Band bottom of a hexagonal array of quantum dots with plane group p31m

A particle in the infinite continuum has H = −∇²/(4π²) + V. The cell is spanned by two unit vectors 120° apart. With centres in fractional coordinates, V = −5 in discs of radius 0.14 centred at (0, 1/3), (1/3, 0) and (2/3, 2/3); V = −5 in discs of radius 0.11 centred at (1/3, 2/3) and (2/3, 1/3); and V = 0 elsewhere. Bound its least energy E₀.

Bounds are rounded outwards (lower ones down, upper ones up), and each term in a sum's upper bound is rounded up. Percentage widths come from the printed numbers.

The discs fill f = 3×π×0.14²/(√3/2) ≈ 0.2133 and 2×π×0.11²/(√3/2) ≈ 0.08779 of the cell. So ⟨V⟩ ≈ −1.50545, its variance is σ² ≈ 5.261, and −5 ≤ E₀ ≤ −1.505. Wave vectors are listed in the reciprocal basis, so exp(2πi G·r) is periodic for integers G = (h, j), and |G|² = (4/3)[h² + hj + j²]. The ground state is periodic, and every wave but the constant has kinetic energy t = |G|² ≥ 4/3. Temple's bound fails, since 4/3 − 5 doesn't exceed ⟨V⟩. Capping all those t at 4/3 lowers H to 4/3 + V minus 4/3 times the projector on the constant. So E is a lower bound if 4/3 + V − E is positive, with harmonic mean at least 4/3. At E = −4.151 that mean is 1/(0.2133/(4/3 − 0.849) + 0.08779/(4/3 − 0.849) + 0.69891/(4/3 + 4.151)) ≈ 1.3349.

The Fourier coefficients are V(G) = Σ V f F S, where F = 2J₁(x)/x at x = 2π|G| × radius, and S is the mean of exp(−2πi G·r) over the centres. Let w sum |V(G)|² over a set of equivalent G, so that by Parseval the w total σ². Off the constant, H ≥ t − 5, so by the Schur complement any E below −11/3 with Σ w/(t − 5 − E) ≤ ⟨V⟩ − E is a lower bound. Try E = −3.85, with F and w calculated from unrounded values:

G | count | t | x | F | S | w | w/(t − 1.15) ≤
(1, 0) | 6 | 4/3 | 1.02, 0.80 | 0.876, 0.922 | 0, −0.5 | 0.24593 | 1.3415
(1, 1) | 6 | 4 | 1.76, 1.38 | 0.660, 0.779 | −0.5 − 0.866i, 1 | 2.2296 | 0.7824
(2, 0) | 6 | 16/3 | 2.03, 1.60 | 0.566, 0.714 | 0, −0.5 | 0.147 | 0.0352
(2, 1) | 12 | 28/3 | 2.69, 2.11 | 0.332, 0.537 | 0, −0.5 | 0.1668 | 0.0204
(3, 0) | 6 | 12 | 3.05, 2.39 | 0.211, 0.436 | 1, 1 | 1.039 | 0.0958
(2, 2) | 6 | 16 | 3.52, 2.76 | 0.074, 0.305 | −0.5 + 0.866i, 1 | 0.0813 | 0.0055
(3, 1) | 12 | 52/3 | 3.66, 2.88 | 0.038, 0.266 | 0, −0.5 | 0.0410 | 0.0026
(4, 0) | 6 | 64/3 | 4.06, 3.19 | −0.044, 0.166 | 0, −0.5 | 0.00793 | 0.0004

The remaining 1.3024, or 25% of σ², has t ≥ 76/3 and adds at most 0.0539. The total, 2.3377, is under ⟨V⟩ − E ≥ 2.3445, so E₀ ≥ −3.85, which beats −4.151.

Now keep all waves below t = Λ, and write [g] for a function's matrix in them. Schur's bound subtracts ([V²] − [V]²)/(Λ − 5 − E) from [V]. Capping the kinetic energy at Λ replaces [V] by [1/(Λ + V − E)]⁻¹ − Λ + E, since a positive g is at least [1/g]⁻¹. Either way, E is a lower bound if t plus that matrix has no eigenvalue below E.

waves | Λ | Ritz (upper) | Schur | capped | width/(⟨V⟩ − E₀) | time
1 | 4/3 | −1.50 | −5.13 | −4.16 | 286% | 4 ms
7 | 4 | −1.62 | −3.70 | −3.09 | 158% | 5 ms
19 | 28/3 | −2.21 | −2.82 | −2.64 | 46% | 5 ms
73 | 28 | −2.416 | −2.472 | −2.469 | 5.7% | 15 ms
199 | 76 | −2.432 | −2.444 | −2.444 | 1.3% | 0.1 s
595 | 676/3 | −2.4356 | −2.4378 | −2.4378 | 0.24% | 2.2 s

So −2.4378 ≤ E₀ ≤ −2.4356. The table's percentages take ⟨V⟩ − E₀ as 0.93015. From 73 waves on, the width falls about as Λ^−1.5. The Ritz state has kinetic energy 0.85, and 52% and 13% of its weight in the two sets of discs, which fill 21% and 8.8%.

Second-order perturbation theory has Σw/t ≈ 0.1844 + 0.5574 + 0.0276 + 0.0179 + 0.0866 + 0.0051 + 0.0024 + 0.0004, plus at most 0.0515. Its energy, in [−2.439, −2.387], isn't placed on either side of E₀ by these bounds.

At other strengths:

V scaled by | ⟨V⟩ | capped, one wave | E₀ from 199 waves
−1 | 1.505 | 0.334 | [0.8428, 0.8472]
0.25 | −0.376 | −0.668 | [−0.4353, −0.4345]
1 | −1.505 | −4.151 | [−2.444, −2.432]
4 | −6.022 | −19.088 | [−15.405, −15.329]